Electron capture from hydrogen (n = 3) into Ne⁹⁺ (n = 19)

An electron in ℝ³ has H = −½Δ − 10/r_A − 1/r_B in atomic units, with A and B fixed R apart. In ξ = (r_A+r_B)/R and η = (r_B−r_A)/R, the level 19vσ of NeH¹⁰⁺ has axial angular momentum m = 0, 2 nodes in ξ and 16 nodes in η, and 20wσ has one more in η (the names are those of the united atom). How close do their energies E come for 80 ≤ R ≤ 100?

Bounds are rounded outwards (lower ones down, upper ones up). Percentages and the tables' bounds on the gap come from the printed numbers.

A's n = 19 parabolic state with n₁ = 2, n₂ = 16 has E ≈ −0.1385 − 1/R − 399/(10R²) − 1473/R³, and B's n = 3 state with n₂ = 0 has E ≈ −1/18 − 10/R + 90/R² − 720/R³. To order 1/R these uncertified curves meet at 9/(539/6498) = 109, and with all their terms at 90.0. Their combinations have 16 + 0 = 16 or 17 nodes in η.

With E = −2p²/R², 2r_Ar_B(H−E) is the sum of X = −∂(ξ²−1)∂ + p²(ξ²−1) − 11Rξ on ξ > 1 and Y = −∂(1−η²)∂ + p²(1−η²) − 9Rη on |η| < 1. Both levels use X's third eigenvalue α, with Y's 17th or 18th β. Those never coincide, so 19vσ and 20wσ can't cross. As α + β grows with p and vanishes at a level, the level is above a trial energy exactly when α + β > 0 there. On Laguerre and Legendre series, X and Y are diagonal plus a sum of squares. Dropping the squares beyond a cut gives exact floors under α and β, and zeroing the coefficients beyond it gives ceilings.
At R = 89.08 and p = 25.055, 19vσ has α ≤ −829.76 and β ≤ 829.72, so α + β ≤ −0.04, and 20wσ has α ≥ −829.77 and β ≥ 829.89, so α + β ≥ 0.12. In Y, 627.8(1−η²) − 801.7η crests at η = −0.64 with the value 883.7, 54.0 above 19vσ's β ≈ 829.7, so the electron has to tunnel from B to A.

At 89.08, cuts at N Laguerre and L Legendre terms give:
N | L | 19vσ | 20wσ | apart by at least | time
5 | 36 | [−0.228, −0.157] | [−0.210, −0.149] | overlap | 20 ms
6 | 39 | [−0.175, −0.158] | [−0.161, −0.155] | overlap | 20 ms
6 | 42 | [−0.1606, −0.1581] | [−0.1605, −0.1577] | overlap | 30 ms
7 | 46 | [−0.158293, −0.158231] | [−0.158223, −0.158165] | 0.000008 | 30 ms
8 | 50 | [−0.1582385, −0.1582370] | [−0.1581722, −0.1581707] | 0.0000648 | 30 ms
10 | 50 | [−0.1582372, −0.1582371] | [−0.1581709, −0.1581708] | 0.0000662 | 30 ms

From 80 to 100 the two trade places. The last column has each one's probability (uncertified) of being on B's side of the crest in Y's potential.
R | 19vσ | 20wσ | gap ≤ | on B
80 | [−0.1690, −0.1689] | [−0.1627, −0.1626] | 0.0064 | >0.99, 0.02
88.9 | [−0.15841, −0.15840] | [−0.15827, −0.15826] | 0.00015 | 0.94, 0.06
89.03 | [−0.158279, −0.158278] | [−0.158203, −0.158202] | 7.7×10⁻⁵ | 0.73, 0.27
89.08 | [−0.15823718, −0.15823717] | [−0.15817087, −0.15817086] | 6.64×10⁻⁵ | 0.51, 0.49
89.15 | [−0.158194, −0.158193] | [−0.158114, −0.158113] | 8.1×10⁻⁵ | 0.21, 0.79
89.3 | [−0.15813, −0.15812] | [−0.15797, −0.15796] | 0.00017 | 0.04, 0.96
100 | [−0.1548, −0.1547] | [−0.1478, −0.1477] | 0.0071 | <0.01, >0.99

A table says nothing between its rows, but the product RE falls as R grows, by the virial theorem. So on a stretch [x, y] the gap is at least (y × 20wσ's floor at y − x × 19vσ's ceiling at x)/y. For instance,
on [95.7, 100], (95.7×0.1559 − 100×0.1478)/100 ≥ 0.00139;
on [93.2, 95.7], (93.2×0.1567 − 95.7×0.1516)/95.7 ≥ 0.00100;
on [91.7, 93.2], (91.7×0.1572 − 93.2×0.154)/93.2 ≥ 0.000669;
on [89.096, 89.116], (89.096×0.158225 − 89.116×0.158143)/89.116 ≥ 4.64×10⁻⁵;
on [89.077, 89.096], (89.077×0.158239 − 89.096×0.158159)/89.096 ≥ 4.62×10⁻⁵;
on [89.057, 89.077], (89.057×0.158255 − 89.077×0.158173)/89.077 ≥ 4.64×10⁻⁵;
on [82.1, 85], (82.1×0.1662 − 85×0.16)/85 ≥ 0.000529;
on [80, 82.1], (80×0.1689 − 82.1×0.1615)/82.1 ≥ 0.00307.
28 stretches prove a gap of at least 4.00×10⁻⁵, 44 stretches (1.7 s) prove 6.00×10⁻⁵, and 80 stretches (3.5 s) prove 6.50×10⁻⁵. So the least gap is in [6.50×10⁻⁵, 6.64×10⁻⁵], which fixes it to 2.2%; its top end is 0.12% of hydrogen's n = 3 binding energy.

The slopes of the two series differ by 9/R² − 260/R³ − 2259/R⁴ = 0.000730 at R = 89.1. With that, Landau–Zener theory (no bound) gives even odds of capture in one passage at the radial speed π(6.64×10⁻⁵)²/(2 ln 2 × 0.000730) = 1.4×10⁻⁵.